Bose–Hubbard model on the two-leg ladder at fixed chemical potential: moment bootstrap

Each site of the infinite two-leg ladder holds any number of bosons, n = b†b. A site has 2 leg bonds and 1 rung bond.
H = −Σ_leg (b_i†b_j + h.c.) − Σ_rung (b_i†b_j + h.c.) + (5/2) Σ n_i(n_i − 1) − (9/2) Σ n_i.
Bound e, the lowest energy per site over all particle numbers.

Bounds and proved ranges are rounded outwards (lower ends down, upper ends up). Gaps come from the rounded bounds.

For a first lower bound, dropping (b_i − b_j)†(b_i − b_j) ≥ 0 from every bond leaves (5/2)n(n − 1) − (15/2)n on each site. For n = 0, 1, 2, … this convex function starts 0, −15/2, −10, −15/2, 0, so e ≥ −10.

Trial states give the upper bounds −7.448 from a mean-field product with ⟨n⟩ = 1.82 and |⟨b⟩| = 1.24; −7.545 from a product of clusters of 4 sites; −7.576, −7.626, −7.636 and −7.638 from matrix-product states of bond dimension 2, 4, 8 and 12.

The bootstrap works with the moments of a large periodic lattice's ground state, which stays a ground state when averaged over the space group, complex conjugation and the global phase. Let 1 be a neighbour of site 0 across a leg bond and 2 be a neighbour across a rung bond, and average over the choices. Then
e = −(9/2)⟨n⟩ + (5/2)⟨b†²b²⟩ − 2⟨b₀†b₁⟩ − ⟨b₀†b₂⟩.
Minimizing this under constraints that the ground state obeys gives a lower bound. For any operators O, the matrix ⟨O†O′⟩ is positive (positivity), and ⟨[H, O]⟩ = 0 (stationarity). As no O can lower the energy, the matrix G(O, O′) = ½⟨O†[H, O′] + O′†[H, O]⟩ is positive too (stability). For example,
G(b, b) = (9/2)⟨n⟩ − 5⟨b†²b²⟩ + 2⟨b₀†b₁⟩ + ⟨b₀†b₂⟩
G(b†, b†) = −9/2 + (11/2)⟨n⟩ + 5⟨b†²b²⟩ − 2⟨b₀†b₁⟩ − ⟨b₀†b₂⟩
G(n, n) = 2⟨b₀†b₁⟩ + ⟨b₀†b₂⟩
G(b², b²) = 4⟨b†²b²⟩ − 10⟨b†³b³⟩ + 4⟨b₀†²b₀b₁⟩ + 2⟨b₀†²b₀b₂⟩
G(b†b², b†b²) = −½⟨b†²b²⟩ − (21/2)⟨b†³b³⟩ − 5⟨b†⁴b⁴⟩ + 4⟨b₀†²b₀b₁⟩ + 2⟨b₀†²b₀b₂⟩ + 2⟨b₀†³b₀²b₁⟩ + ⟨b₀†³b₀²b₂⟩
G(b†², b†²) = −8 + 44⟨n⟩ + 56⟨b†²b²⟩ + 10⟨b†³b³⟩ − 8⟨b₀†b₁⟩ − 4⟨b₀†b₂⟩ − 4⟨b₀†²b₀b₁⟩ − 2⟨b₀†²b₀b₂⟩
G(b, b†b²) = −½⟨b†²b²⟩ − 5⟨b†³b³⟩ + 2⟨b₀†²b₀b₁⟩ + ⟨b₀†²b₀b₂⟩

The first rung is positivity for the operators 1, b₀², b₀³, and b, b† and n on site 0 and its 3 neighbours. Later rungs add stationarity and stability, which grow with the moments in use, and these groups of operators with their adjoints (not counting any that the first rung has):
hops (6 operators): b_i†b_j, n_j on bonds at site 0
far (48 operators): b within seven steps
two-step (14 operators): b_i†b_k for two-step paths that contain site 0
cubics (32 operators): b_i, n_i b_i, n_i b_j, b_i†b_j² on the hops' bonds
pairs (13 operators): b_i², b_i b_j there
quartics (19 operators): b_i†²b_i², b_i†²b_i b_j, n_i n_j there
integers: ⟨O†(n₀ − m)(n₀ − m − 1)O′⟩ is positive, for m = 0…3 and O of degree 2 or less
Each dual certificate is checked in interval arithmetic. Its residual is controlled by a priori bounds ⟨b†ᵏbᵏ⟩ ≤ 2.5, 3.8, 4.5, 4.4, … for k = 1, 2, …, which follow from G(bᵏ, bᵏ) ≥ 0.

Each row keeps the earlier constraints. Where there was a choice, the first column shows the gap that each candidate would leave, and the best was taken. Gaps to −7.638 are relative to the size of the best trial state's hopping energy, which is 4.72.
gap if added | added | moments | largest matrix | e ≥ | gap | seconds (other candidates excluded)
– | first rung | 11 | 5 | −10.001 | 50% | 0.02
– | stationarity and stability | 17 | 5 | −10.001 | 50% | 0.02
hops 11%, far 50%, two-step 27%, cubics 16%, pairs 50%, quartics 38%, integers 50% | hops | 67 | 11 | −8.135 | 11% | 0.05
far 10%, two-step 7.3%, cubics 6.9%, pairs 7.9%, quartics 6.1%, integers 11% | quartics | 157 | 30 | −7.926 | 6.1% | 0.07
far 6.1%, two-step 3.7%, cubics 5.3%, pairs 6.1%, integers 5.8% | two-step | 262 | 44 | −7.812 | 3.7% | 0.1
far 3.5%, cubics 3.2%, pairs 3.6%, integers 3.7% | cubics | 406 | 44 | −7.789 | 3.2% | 0.3
far 1.8%, pairs 3.2%, integers 3.1% | far | 887 | 44 | −7.723 | 1.8% | 2
pairs 1.8%, integers 1.8% | integers | 895 | 44 | −7.722 | 1.8% | 2
– | pairs | 895 | 44 | −7.722 | 1.8% | 3
The last rung has 133 stationarity equations. Its gap is 5.1% without stability, 3.6% without quartics, 3.5% without cubics, 3.1% without hops, 3.1% without far, 2.7% without two-step, 1.9% without stationarity and still 1.8% without integers or without pairs.

Some optimal moments of the first and last rungs follow. They are uncertified, and quantities at an optimum use their unrounded values. Extremizing a moment on the last rung, with the energy held below the best trial state's, proves a range for it. A dash marks a first-rung moment that isn't in e.
moment | first rung | last rung | proved range
⟨n⟩ | 2.00 | 1.83 | 1.74 to 1.93
⟨b†²b²⟩ | 2.00 | 2.10 | 1.84 to 2.39
⟨b₀†b₁⟩ | 2.00 | 1.57 | 1.44 to 1.67
⟨b₀†b₂⟩ | 2.00 | 1.58 | 1.42 to 1.69
⟨n₀n₁⟩ | – | 3.24 | 2.89 to 3.59
⟨b†³b³⟩ | – | 1.28 | 0.98 to 1.62
At the last optimum, G(b, b†b²)² ≤ G(b, b) G(b†b², b†b²) reads 0.558² ≤ 2.47 × 2.70. The density is strictly between 1 and 2, which excludes a Mott insulator of integer filling. In all, −7.722 ≤ e ≤ −7.638. Fitted to the last rung's moments, the operator A ≈ b₀ + 0.71n₀b₀ − 0.63 Σ_leg b_j − 0.58 Σ_rung b_j + 0.09n₀ Σ_leg b_j + 0.088n₀ Σ_rung b_j − 0.17 Σ_leg n_j b_j − 0.1 Σ_rung n_j b_j has ⟨A†A⟩ = 0.013 before rounding, against 1.8 for its first term alone, so its square is a nearly tight constraint.

With stationarity, stability, hops, quartics and two-step added, at other chemical potentials:
coefficient of Σ n | e ≥ | trial state's e | ⟨n⟩
−2 | −3.86 | −3.71 | 1.07 to 1.48
−13/4 | −5.67 | −5.51 | 1.32 to 1.74
−23/4 | −10.28 | −10.09 | 1.84 to 2.26
−7 | −13.07 | −12.87 | 2.10 to 2.52